Two-photon Rabi model: which of two sectors lies lower

A doublet (σz = ±1, σ₊ = σ₋† = |↑⟩⟨↓|) couples to an untruncated oscillator a. In units of a's quantum,
H = a†a + 0.1σz + 0.1(a² + a†²)(σ₊ + σ₋).
E₁ is the lowest energy among the states that H connects to |0,↓⟩ (no quanta), and E₂ the same for |1,↓⟩. Enclose E₂ − E₁.

Bounds are rounded outwards (lower ones down, upper ones up), and pivots are rounded down. Gaps come from the printed numbers.

First sector. a²σ₊ annihilates |0,↓⟩, and a†²σ₊ and a†²σ₋ alternately generate |0,↓⟩, |2,↑⟩, |4,↓⟩, |6,↑⟩, |8,↓⟩, …. In this chain d(n) = ⟨n|H|n⟩ and β(n) = ⟨n−1|H|n⟩², counting sites from 0.
|4j,↓⟩: d(2j) = 4j − 0.1, β(2j) = 0.01(4j)(4j−1).
|4j+2,↑⟩: d(2j+1) = (4j+2) + 0.1 = 4j + 2.1, β(2j+1) = 0.01(4j+2)(4j+1).
Thus d = −0.1, 2.1, 3.9, 6.1, 7.9, 10.1, 11.9, 14.1, … and β = 0, 0.02, 0.12, 0.3, 0.56, 0.9, 1.32, 1.82, ….

Second sector. a²σ₊ annihilates |1,↓⟩, and a†²σ₊ and a†²σ₋ alternately generate |1,↓⟩, |3,↑⟩, |5,↓⟩, |7,↑⟩, |9,↓⟩, ….
|4j+1,↓⟩: d(2j) = (4j+1) − 0.1 = 4j + 0.9, β(2j) = 0.01(4j+1)(4j).
|4j+3,↑⟩: d(2j+1) = (4j+3) + 0.1 = 4j + 3.1, β(2j+1) = 0.01(4j+3)(4j+2).
Thus d = 0.9, 3.1, 4.9, 7.1, 8.9, 11.1, 12.9, 15.1, … and β = 0, 0.06, 0.2, 0.42, 0.72, 1.1, 1.56, 2.1, ….

In the first sector, ψ = (20, −1) has Σψ² = 401 and Σdψ² = −40 + 2.1 = −37.9, and the links subtract 2(20√0.02) ≥ 5.65, so ⟨H⟩ ≤ (−37.9 − 5.65)/401 ≤ −0.108. For any weight q > 0, a link can lower the energy by at most qψ(n)² + (β/q)ψ(n−1)², by a completed square. So H ≥ diag R, with R(n) = d(n) − q(n) − β(n+1)/q(n+1) and q(0) = 0. In the second sector, q(2j) = 0.625(4j+1) and q(2j+1) = 0.625(4j+3) give, for n ≥ 1,
R(2j) = 4j + 0.9 − 0.625(4j+1) − 0.016(4j+2) = 1.436j + 0.243,
R(2j+1) = 4j + 3.1 − 0.625(4j+3) − 0.016(4j+4) = 1.436j + 1.161.
Beyond site 3, R(n) ≥ R(4) = 3.115 ≥ x = 0.871, so there the pivots of H − x, eliminated inwards by p(n) = d(n) − x − β(n+1)/p(n+1), are at least q(n). From q(4) = 5.625, rounding down:
p(3): 6.229 − 0.72/5.625 → 6.101
p(2): 4.029 − 0.42/6.101 → 3.96
p(1): 2.229 − 0.2/3.96 → 2.178
p(0): 0.029 − 0.06/2.178 → 0.001
All are positive, so E₂ ≥ 0.871 > −0.108 ≥ E₁.

Conversely, for E₂, ψ = (10, −1) has Σψ² = 101 and Σdψ² = 90 + 3.1 = 93.1, and the links subtract 2(10√0.06) ≥ 4.89, so ⟨H⟩ ≤ (93.1 − 4.89)/101 ≤ 0.874. For E₁, q(2j) = 0.8(4j) and q(2j+1) = 0.8(4j+2) give
R(2j) = 4j − 0.1 − 0.8(4j) − 0.0125(4j+1) = 0.75j − 0.1125,
R(2j+1) = 4j + 2.1 − 0.8(4j+2) − 0.0125(4j+3) = 0.75j + 0.4625.
Beyond site 3, R(n) ≥ R(4) = 1.3875 ≥ x = −0.111, and from q(4) = 6.4:
p(3): 6.211 − 0.56/6.4 → 6.123
p(2): 4.011 − 0.3/6.123 → 3.962
p(1): 2.211 − 0.12/3.962 → 2.18
p(0): 0.011 − 0.02/2.18 → 0.001
Hence 0.979 ≤ E₂ − E₁ ≤ 0.874 + 0.111 = 0.985.

With more digits, and the two gaps' sum relative to the splitting of about 0.982:
last site kept | E₁ | E₂ | both gaps/splitting | decided | time
1 | [−0.10921, −0.10905] | [0.87227, 0.87306] | 9.7e-4 | yes | 5 ms
2 | [−0.1091795, −0.1091774] | [0.872435, 0.872451] | 1.8e-5 | yes | 6 ms
3 | [−0.109179039, −0.109179016] | [0.87243962, 0.87243986] | 2.7e-7 | yes | 7 ms
So 0.98161863 ≤ E₂ − E₁ ≤ 0.98161890 from the last row, against 1 without the coupling. The last row's upper states have ⟨a†a⟩ ≈ 0.00852 and ⟨σz⟩ ≈ −0.992, against ⟨a†a⟩ ≈ 1.03 and ⟨σz⟩ ≈ −0.975 (uncertified).

With the couplings scaled by λ:
λ | E₂ − E₁
0.25 | [0.998, 0.999]
0.5 | [0.995, 0.996]
0.75 | [0.989, 0.990]
1 | [0.981, 0.982]
1.25 | [0.971, 0.972]
1.5 | [0.958, 0.959]
2 | [0.923, 0.924]